Two spin-½ fermions in a quartic double well, in one dimension

Two spin-½ fermions (ħ = m = 1) move in the continuum on the whole line, in the potential v(x) = 0.02x⁴ − 0.16x². They have the softened dipolar repulsion w(r) = 1/(r² + 1)^(3/2). E is the lowest singlet, and E′ the lowest triplet.

Bounds, including those on v, orbital energies and Onsager's cost, are rounded outwards (lower ones down, upper ones up); a tiny safety margin can shift even round values. Tabulated gaps come from the printed numbers.

Cutting the line at ±6 with Neumann conditions can only lower E, and v ≥ 20.159 outside. With one or two particles out there, their repulsion dropped and the rest bounded as below, the energy is at least −0.064 + 20.159 = 20.095 or 2 × 20.159 = 40.318. So a lower bound for |x| < 6 holds on the whole line, up to 20.095.

Inside the cuts, orbitals 1 to 4 have energies of at least −0.064, 0.129, 0.637, 1.199. Dropping w gives E ≥ −2 × 0.064 = −0.128.

Onsager: w is positive definite, so the two particles with countercharges 0.6 and 0.6 at −1.5 and 1.5 have energy ≥ 0, self-terms included. In place of their repulsion, v gains 0.6w(|x + 1.5|) + 0.6w(|x − 1.5|), at a cost of ½(2 + 0.6² + 0.6²)w(0) + 0.36w(3) ≤ 1.372. The new levels inside the cuts give E ≥ 2 × 0.313 − 1.372 = −0.746, worse than dropping w.

A preliminary trial state gives E ≤ 0.07. Bazley's inequality w ≥ P[P(w + c)⁻¹P]⁻¹P − c holds for any projection P and shift c > 0. If P keeps the orbital products with energy under the cutoff 0.07 + c, all others stay at or above 0.07, and a finite matrix gives the bound. For the orbitals (1,1) alone, ⟨w⟩ ≈ 0.313 would become 1/3.312 − 0.15 ≈ 0.152 at c = 0.15. The cutoff 0.22 keeps (1,1) and (1,2), where 1/(w + 0.15) ≈ [[3.312, 0], [0, 2.288]]. From unrounded entries and orbital energies, H becomes [[0.0248, 0], [0, 0.3527]], which gives 0.024. The final trial state's main configurations in the first eight orbitals have these uncertified weights.
orbitals | energy | in that matrix's lowest state | in the final trial state
(1,1) | −2 × 0.064 = −0.128 | 1.0000 | 0.8155
(2,2) | 2 × 0.129 = 0.258 | left out | 0.1593
(1,3) | −0.064 + 0.637 = 0.573 | left out | 0.0212
(3,3) | 2 × 0.637 = 1.274 | left out | 0.0025
(2,4) | 0.129 + 1.199 = 1.328 | left out | 0.0010
(4,4) | 2 × 1.199 = 2.398 | left out | 0.0002
all others | – | under 0.0005 | 0.0003

Rayleigh–Ritz with walls at ±6 gives upper bounds, and gaps are relative to w's effect, 0.195.
c | cutoff | Neumann states | lower | upper | gap | time
0.15 | 0.22 | 2 | 0.02 | 0.19 | 87% | 30 ms
1 | 1.07 | 5 | 0.0642 | 0.0734 | 4.7% | 30 ms
3 | 3.07 | 16 | 0.06695 | 0.06757 | 0.32% | 30 ms
7 | 7.07 | 43 | 0.067145 | 0.067188 | 0.022% | 40 ms
15 | 15.07 | 113 | 0.0671572 | 0.0671614 | 0.0022% | 50 ms
At the fixed cutoff 7.07, c = 0.35 gives 0.066760, c = 3.5 gives 0.067110, c = 7 gives 0.067145 and c = 7.7 gives only the omitted states' 7.07 − 7.7 = −0.63. Altogether 0.0671572 ≤ E ≤ 0.0671614. Even without w, the enclosures of the orbital energies would leave a gap of 1.9×10⁻⁶.

The same method encloses the other state.
state | bound without w (inside the cuts) | main orbitals and weight | lower | upper | minus E
lowest triplet | 0.065 | (1,2), 99% | 0.1207584 | 0.1207619 | [0.0535970, 0.0536047]

Other repulsions give:
w | E | E′ − E
0.1/(r² + 1)^(3/2) | [−0.09724, −0.09723] | [0.16886, 0.16888]
0.25/(r² + 1)^(3/2) | [−0.05777, −0.05776] | [0.13825, 0.13827]
0.5/(r² + 1)^(3/2) | [−0.00470, −0.00469] | [0.09930, 0.09932]
1.5/(r² + 1)^(3/2) | [0.11340, 0.11341] | [0.03116, 0.03118]